The saturation field of the spin-(1, ½) Ising–Heisenberg comb with single-ion anisotropy

Each cell n ∈ ℤ has spins aₙ and bₙ of lengths 1 and ½ (ħ = 1), and

H = H₀ − h Sᶻ_total, with H₀ = Σₙ [aᶻₙaᶻₙ₊₁ + aₙ·bₙ − 0.25 (aᶻₙ)²].

Bracket h_sat, the least h at which the polarized state is a ground state.

Bounds and percentage ranges are rounded outwards (lower ends down, upper ends up), but values after ≈ are rounded to the nearest. Excesses come from the printed numbers.

The polarized state has ⟨H₀⟩ = 1 + 1/2 − 0.25 × 1 = 1.25 per cell. A magnon (one spin lowered by a step) of momentum k costs an eigenvalue of h + T, where the Hermitian matrix T has

T_aa = −2.25, T_bb = −1, T_ab = 0.5√2.

At every k, det(h + T) = h² − 3.25h + 1.75. The largest root in h is the same at every k (a flat band). Below it a magnon lowers the energy, so h_sat ≥ h₁ = (13 + √57)/8 ≈ 2.56873.

For each spin let ν = s − Sᶻ and β = S⁺/√(2s). Then, summing the quadratic form over sites, H = const + β†(h + T)β + V, with

V = Σₙ [ν(aₙ)ν(aₙ₊₁) + ν(aₙ)ν(bₙ) + (h − 2.75) ν(aₙ)(ν(aₙ) − 1)/2].

Magnons attract through ν(aₙ)(ν(aₙ) − 1), so h₁ might not suffice.

N magnons that change H₀ by E prove h_sat ≥ −E/N. A site named twice is lowered twice. On Bloch sums of the magnon pairs a₁a₁, a₁b₁, a₁a₂ and a₁b₂ with momentum 0, H₀ changes by [[−5, 0.5√2, 0, 0], [0.5√2, −2.25, 0, 0], [0, 0, −3.5, 0.5√2], [0, 0, 0.5√2, −3.25]], with lowest level at most −5.1711, so h_sat ≥ 2.5855, above h₁. Each row below limits the span from the first magnon to the last, in sites ordered a₁, b₁, a₂, …, which cramps the larger N.

N | greatest span | states | momentum | mean span | h_sat ≥ | above h₁?
2 | 48 | 97 | 0 | 0.1 | 2.58558 | yes
3 | 24 | 600 | 0 | 12.4 | 2.57996 | yes
4 | 12 | 644 | 0 | 8.4 | 2.58558 | yes
5 | 8 | 404 | 0 | 7.8 | 2.55207 | no
6 | 6 | 144 | 0 | 6.0 | 2.16478 | no

The two magnons favour a₁a₁ (94.5%) and a₁b₁ (5.5%).

From above, H is the sum of the translates of

K = aᶻ₁aᶻ₂ + a₁·b₁ − (1/8) [(aᶻ₁)² + (aᶻ₂)²] − h[(1/2) (aᶻ₁ + aᶻ₂) + bᶻ₁],

whose polarized state lies below all its states with 1, 2, 3 and 4 magnons beyond h ≈ 3.204, 3.149, 1.710 and 0.842 respectively (no larger number needs more than the highest of these), so h_sat ≤ 3.204. Adding to K the best terms that cancel between translates gives 2.58559.

So 2.58558 ≤ h_sat ≤ 2.58559, which exceeds h₁ by 0.65 to 0.66%. The lower bound comes from the row with N = 2 and greatest span 48, and the upper from K with the best terms added, by separate certificates that are not printed.

With coupling g on (aᶻₙ)², and 2, 3 and 4 magnons kept within spans of only 32, 16 and 10 sites, which can understate or hide their binding:

g | h₁ | reached at | from 2 to 4 magnons | best upper bound on a₁…b₃
−0.125 | (27 + √249)/16 ≈ 2.6737 | every k | not needed | 2.6738
−0.375 | (25 + √209)/16 ≈ 2.4661 | every k | 2.5822 (N = 2) | 2.5823
−0.5 | (3 + √3)/2 ≈ 2.3660 | every k | 2.5791 (N = 2) | 2.5792
−0.75 | (11 + √41)/8 ≈ 2.1754 | every k | 2.5735 (N = 2) | 2.5736
−1 | 2 | every k | 2.5687 (N = 2) | 2.5688